Be³⁺ in a spherical cavity with a Robin wall: Temple and Lehmann bounds

In atomic units, H = −½∇² − 4/r acts in the 3D continuum region r < 1.5, with ∂ψ/∂r = −0.25ψ at r = 1.5. Enclose E, the lowest level with ℓ = 0. Levels are counted within that sector.

Bounds, including intermediate ones, are rounded outwards (lower ones down, upper ones up). Gaps and percentages come from the printed numbers.

If E < ρ ≤ E₂, the second level, then (H − E)(H − ρ) ≥ 0. That gives Temple's E ≥ ⟨H⟩ − variance/(ρ − ⟨H⟩) whenever ⟨H⟩ < ρ. A polynomial with one node whose local energy Hψ/ψ is proved to exceed −2.61 shows that E₂ does too. Rounding down, take ρ = −2.7.

Put r = 1.5x and write the radial function as f(x). On 0 < x < 1,
  Hf = [−2x f″ − 4f′ − 24f]/(9x).
The measure is x² dx, and f needs f′(1) = −(3/8)f(1). The first four basis functions are
  f₁ = 11 − 3x,  Hf₁ = −28/x + 8
  f₂ = 19x − 11x²,  Hf₂ = −(76/9)/x − 36 + (88/3)x
  f₃ = 27x² − 19x³,  Hf₃ = −36 − (64/3)x + (152/3)x²
  f₄ = 35x³ − 27x⁴,  Hf₄ = −(280/3)x + (80/3)x² + 72x³
i, j | ⟨fᵢ, fⱼ⟩ | ⟨fᵢ, Hfⱼ⟩ | ⟨Hfᵢ, Hfⱼ⟩
1, 1 | 769/30 | −308/3 | 1744/3
1, 2 | 443/20 | −1199/15 | 3560/9
2, 2 | 2081/105 | −1738/27 | 115936/405
1, 3 | 2017/105 | −971/15 | 13088/45
2, 3 | 141/8 | −16673/315 | 90248/405
3, 3 | 4033/252 | −217/5 | 173744/945
1, 4 | 2833/168 | −1138/21 | 10496/45
2, 4 | 63/4 | −2809/63 | 525464/2835
3, 4 | 5233/360 | −253/7 | 30400/189
4, 4 | 1325/99 | −147/5 | 28384/189

Alone, f₁ has ⟨H⟩ = −3080/769 ≈ −4.005 and variance 6.637. Subtracting 6.637/1.305 ≈ 5.086 gives E ≥ −9.10.
The 2×2 secular equation 32625ε² + 269416ε + 411152 = 0 has roots −6.2375 and −2.0203 (rounded up), so E ≤ −6.2375. Lehmann's vector, which maximizes the Temple bound, is near
  f = 3f₁ + f₂ = 33 + 10x − 11x²,
  Hf = −(832/9)/x − 12 + (88/3)x,
with ⟨H⟩ ≈ −3.829 and variance 5.9237. Subtracting 5.9237/1.129 ≈ 5.25 gives E ≥ −9.08.
The 3×3 secular equation 93321ε³ + 492520ε² − 2649472ε − 8297856 = 0 has roots −7.4837, −2.5160 and 4.7222 (rounded up), so E ≤ −7.4837. Lehmann's vector is near
  f = 2f₂ − f₃ = 38x − 49x² + 19x³,
  Hf = −(152/9)/x − 36 + 80x − (152/3)x²,
with ⟨H⟩ = −337028/93669 ≈ −3.598 and variance 4.712. Subtracting 4.712/0.898 ≈ 5.25 gives E ≥ −8.85.
The 4×4 secular equation ε⁴ − 11.37930ε³ − 134.8293ε² + 340.5750ε + 1547.586 ≈ 0 has roots −7.9316, −2.5950, 4.2611 and 17.645 (rounded up), so E ≤ −7.9316. Lehmann's vector is near
  f = f₁ − f₂ + 2f₃ − f₄ = 11 − 22x + 65x² − 73x³ + 27x⁴,
  Hf = −(176/9)/x − 28 + (64/3)x + (224/3)x² − 72x³,
with ⟨H⟩ ≈ −3.818 and variance 5.6120. Subtracting 5.6120/1.118 ≈ 5.02 gives E ≥ −8.84.

More polynomials close the gap, which is given relative to Δ = E₂ − E ≈ 5.41:
functions | Ritz upper | Temple with Ritz's vector | Lehmann lower | gap/Δ | seconds
1 | −4.0 | −9.1 | −9.1 | 0.94 | 0.001
2 | −6.2 | −13.6 | −9.1 | 0.54 | 0.002
3 | −7.4 | −12.6 | −8.9 | 0.28 | 0.003
4 | −7.93 | −9.55 | −8.76 | 0.15 | 0.003
6 | −8.015 | −8.041 | −8.031 | 0.0030 | 0.007
8 | −8.015562 | −8.015647 | −8.015601 | 7.2e-6 | 0.01
11 | −8.01556318605 | −8.01556318822 | −8.01556318685 | 1.5e-10 | 0.02

At ρ = −2.7, raising the lower bound from −8.76 to −8.01556318685 closes 90% of the 4-function gap.

The sector's lowest level of H + g/r is concave in g, with slope ⟨1/r⟩. Local-energy bounds put it above −7.625 at g = 0.1, above −8.418 at g = −0.1 and below −8.015 at g = 0. The two chords give 3.90 ≤ ⟨1/r⟩ ≤ 4.03.